Order of two Bloch levels at U in an orthorhombic lattice with space group Pbam

A particle in the infinite continuum has H = −∇² + V, with

V = −2 C₁ + 1.5 C₂ + 0.8 C₃
C₁ = cos x cos y
C₂ = cos x cos y cos z
C₃ = sin 2x sin y

The coordinates are the phases bᵢ·r of the cell's reciprocal basis, so ∇² = ∂x² + 0.75∂y² + 1.25∂z², with energies in units of ħ²b₁²/2m. Reciprocal vectors G = (h, j, l) have integer entries, and |G|² = h² + 0.75j² + 1.25l².

At Bloch vector k = (1/2, 0, 1/2), sector A is odd under (x, y, z) → (−x, −y, −z) and (x, y, −z). Sector B is even under (x, y, −z), and odd under (−x + π, y + π, z). Bound their lowest levels, E_A and E_B, and Δ = E_B − E_A.

Bounds are rounded outwards (lower ones down, upper ones up), and each term in a sum's upper bound is rounded up. Percentages and bounds on Δ come from the printed numbers.

Term by term V ≥ −(2×1 + 1.5×1 + 0.8×1) = −4.3, and subdividing the cell proves V ≥ v = −3.51.

Sector A has symmetrized waves of kinetic energy 0.5625, 1.3125, 1.3125, …, of which eleven are needed.

function | kinetic energy t | mean square
f₁ = cos(x/2) sin(z/2) | 0.5625 | 1/4
f₂ = cos(x/2 + y) sin(z/2) | 1.3125 | 1/4
f₃ = cos(x/2 − y) sin(z/2) | 1.3125 | 1/4
f₄ = cos(3x/2 + y) sin(z/2) | 3.3125 | 1/4
f₅ = cos(3x/2 − y) sin(z/2) | 3.3125 | 1/4
f₆ = cos(x/2 + y) sin(3z/2) | 3.8125 | 1/4
f₇ = cos(x/2 − y) sin(3z/2) | 3.8125 | 1/4
f₈ = cos(3x/2 + y) sin(3z/2) | 5.8125 | 1/4
f₉ = cos(3x/2 − y) sin(3z/2) | 5.8125 | 1/4
f₁₀ = cos(5x/2 + y) sin(z/2) | 7.3125 | 1/4
f₁₁ = cos(5x/2 − y) sin(z/2) | 7.3125 | 1/4

C₁f₁ = (1/4) f₂ + (1/4) f₃ + (1/4) f₄ + (1/4) f₅
C₂f₁ = −(1/8) f₂ − (1/8) f₃ − (1/8) f₄ − (1/8) f₅ + (1/8) f₆ + (1/8) f₇ + (1/8) f₈ + (1/8) f₉
C₃f₁ = −(1/4) f₄ + (1/4) f₅ − (1/4) f₁₀ + (1/4) f₁₁
Vf₁ = −0.6875 f₂ − 0.6875 f₃ − 0.8875 f₄ − 0.4875 f₅ + 0.1875 f₆ + 0.1875 f₇ + 0.1875 f₈ + 0.1875 f₉ − 0.2 f₁₀ + 0.2 f₁₁

So f₁ has energy θ = 0.5625, and squared couplings (after normalization) w₂ = 0.6875² = 121/256, w₃ = 0.6875² = 121/256, w₄ = 0.8875² = 5041/6400, w₅ = 0.4875² = 1521/6400, w₆ = 0.1875² = 9/256, w₇ = 0.1875² = 9/256, w₈ = 0.1875² = 9/256, w₉ = 0.1875² = 9/256, w₁₀ = 0.2² = 0.04 and w₁₁ = 0.2² = 0.04. W = V − v is nonnegative with mean 3.51 in f₁, so Cauchy–Schwarz gives W ≥ |Wf₁⟩⟨Wf₁|/⟨f₁, Wf₁⟩ (Aronszajn). This rank-one term lifts the lowest level of −∇² + v from −2.9475 to at least E, for any E between that and the next level, −2.1975, at which Σ w/(t + v − E) ≤ 3.51²/(E + 2.9475) − 3.51. At E = −2.27 the left side is 0.9453125/0.0725 + 1.0253125/2.0725 + 0.0703125/2.5725 + 0.0703125/4.5725 + 0.08/6.0725 ≤ 13.039 + 0.495 + 0.028 + 0.016 + 0.014 = 13.592 and the right is at least 14.674, so E_A ≥ −2.27. V averages 0 in f₂, so f₁ + u f₂ has energy (0.5625 − 1.375 u + 1.3125 u²)/(1 + u²), and u = 0.59 gives E_A ≤ 0.16.

Sector B starts at t = 0.5625, 1.3125, 1.3125, …, of which eleven are needed.

function | t | mean square
g₁ = cos(x/2) cos(z/2) − sin(x/2) cos(z/2) | 0.5625 | 1/2
g₂ = cos(x/2 + y) cos(z/2) + sin(x/2 − y) cos(z/2) | 1.3125 | 1/2
g₃ = sin(x/2 + y) cos(z/2) + cos(x/2 − y) cos(z/2) | 1.3125 | 1/2
g₄ = cos(3x/2 + y) cos(z/2) − sin(3x/2 − y) cos(z/2) | 3.3125 | 1/2
g₅ = sin(3x/2 + y) cos(z/2) − cos(3x/2 − y) cos(z/2) | 3.3125 | 1/2
g₆ = cos(x/2 + y) cos(3z/2) + sin(x/2 − y) cos(3z/2) | 3.8125 | 1/2
g₇ = sin(x/2 + y) cos(3z/2) + cos(x/2 − y) cos(3z/2) | 3.8125 | 1/2
g₈ = cos(3x/2 + y) cos(3z/2) − sin(3x/2 − y) cos(3z/2) | 5.8125 | 1/2
g₉ = sin(3x/2 + y) cos(3z/2) − cos(3x/2 − y) cos(3z/2) | 5.8125 | 1/2
g₁₀ = cos(5x/2 + y) cos(z/2) + sin(5x/2 − y) cos(z/2) | 7.3125 | 1/2
g₁₁ = sin(5x/2 + y) cos(z/2) + cos(5x/2 − y) cos(z/2) | 7.3125 | 1/2

C₁g₁ = (1/4) g₂ + (1/4) g₃ + (1/4) g₄ − (1/4) g₅
C₂g₁ = (1/8) g₂ + (1/8) g₃ + (1/8) g₄ − (1/8) g₅ + (1/8) g₆ + (1/8) g₇ + (1/8) g₈ − (1/8) g₉
C₃g₁ = −(1/4) g₄ − (1/4) g₅ − (1/4) g₁₀ + (1/4) g₁₁
Vg₁ = −0.3125 g₂ − 0.3125 g₃ − 0.5125 g₄ + 0.1125 g₅ + 0.1875 g₆ + 0.1875 g₇ + 0.1875 g₈ − 0.1875 g₉ − 0.2 g₁₀ + 0.2 g₁₁

Here θ = 0.5625, and w₂ = 0.3125² = 25/256, w₃ = 0.3125² = 25/256, w₄ = 0.5125² = 1681/6400, w₅ = 0.1125² = 81/6400, w₆ = 0.1875² = 9/256, w₇ = 0.1875² = 9/256, w₈ = 0.1875² = 9/256, w₉ = 0.1875² = 9/256, w₁₀ = 0.2² = 0.04 and w₁₁ = 0.2² = 0.04. Now W has mean 3.51, and E = −2.22 lies between −2.9475 and −2.1975. The sum is 0.1953125/0.0225 + 0.2753125/2.0225 + 0.0703125/2.5225 + 0.0703125/4.5225 + 0.08/6.0225 ≤ 8.681 + 0.137 + 0.028 + 0.016 + 0.014 = 8.876, against 3.51²/0.7275 − 3.51 ≥ 13.424, so E_B ≥ −2.22. V averages 0 in g₂, so g₁ + u g₂ has energy (0.5625 − 0.625 u + 1.3125 u²)/(1 + u²), and u = 0.36 gives E_B ≤ 0.45.

So far −2.38 ≤ Δ ≤ 2.72, which leaves the order open. Now let P project on a sector's n functions of least kinetic energy, listed above or not. Ritz's upper bound ignores the rest. Schur's lower bound keeps the couplings to them, but lowers V to −3.51 among them. Aronszajn's lowers W = V + 3.51 ≥ 0 to WP(PWP)⁻¹PW, and also bounds the second level, which Temple's inequality needs.

sector | n | Ritz (upper) | Schur | Aronszajn | Temple | (upper − best lower)/splitting | time
A | 1 | 0.57 | −2.56 | −2.27 | no bound | 370% | 4 ms
A | 3 | −0.10 | −1.57 | −1.24 | no bound | 149% | 4 ms
A | 7 | −0.40 | −0.96 | −0.81 | −3.80 | 53% | 5 ms
A | 16 | −0.551 | −0.627 | −0.615 | −0.798 | 8.3% | 6 ms
A | 37 | −0.5919 | −0.5950 | −0.5948 | −0.6137 | 0.38% | 9 ms
A | 83 | −0.594226 | −0.594326 | −0.594323 | −0.595426 | 0.013% | 19 ms
A | 186 | −0.59431156 | −0.59431196 | −0.59431195 | −0.59432005 | 5.1×10⁻⁵% | 69 ms
B | 1 | 0.57 | −2.28 | −2.22 | no bound | 364% | 4 ms
B | 3 | 0.36 | −1.09 | −1.00 | no bound | 177% | 5 ms
B | 7 | 0.27 | −0.23 | −0.13 | no bound | 52% | 5 ms
B | 16 | 0.197 | 0.150 | 0.154 | 0.012 | 5.6% | 6 ms
B | 37 | 0.1745 | 0.1726 | 0.1727 | 0.1573 | 0.23% | 10 ms
B | 83 | 0.173101 | 0.173069 | 0.173069 | 0.172519 | 0.0042% | 21 ms
B | 186 | 0.17307411 | 0.17307399 | 0.17307399 | 0.17307030 | 1.6×10⁻⁵% | 72 ms

Hence 0.76738555 ≤ Δ ≤ 0.76738606, and A is lower. Among all the levels at this k (uncertified), E_A is shared by bands 1 and 2 and E_B is shared by bands 3 and 4.

First-order perturbation theory gives Δ = 0, missing the splitting. Second order gives 0.5625 − 0.9453125/0.75 − 1.0253125/2.75 − 0.0703125/3.25 − 0.0703125/5.25 − 0.08/6.75 ≈ −1.1176 for A, which is provably too low, by about 68% of |Δ|. For B it gives 0.5625 − 0.1953125/0.75 − 0.2753125/2.75 − 0.0703125/3.25 − 0.0703125/5.25 − 0.08/6.75 ≈ 0.1551, which is provably too low, by about 2.3% of |Δ|.

Against E_A ≈ −0.594, at n = 7 the Ritz value, −0.408, is 0.186 too high and the Schur bound, −0.959, is 0.365 too low. The omitted part of the state has mean kinetic energy 4.6 and mean potential −1.0 (uncertified), where the bound assumes −3.51. Giving every omitted function the least of their kinetic energies, 3.5625, makes the Schur bound −1.205, which multiplies its error by 1.7. Using the floor −4.3 instead makes the Schur bound −1.334, which multiplies its error by 2.0.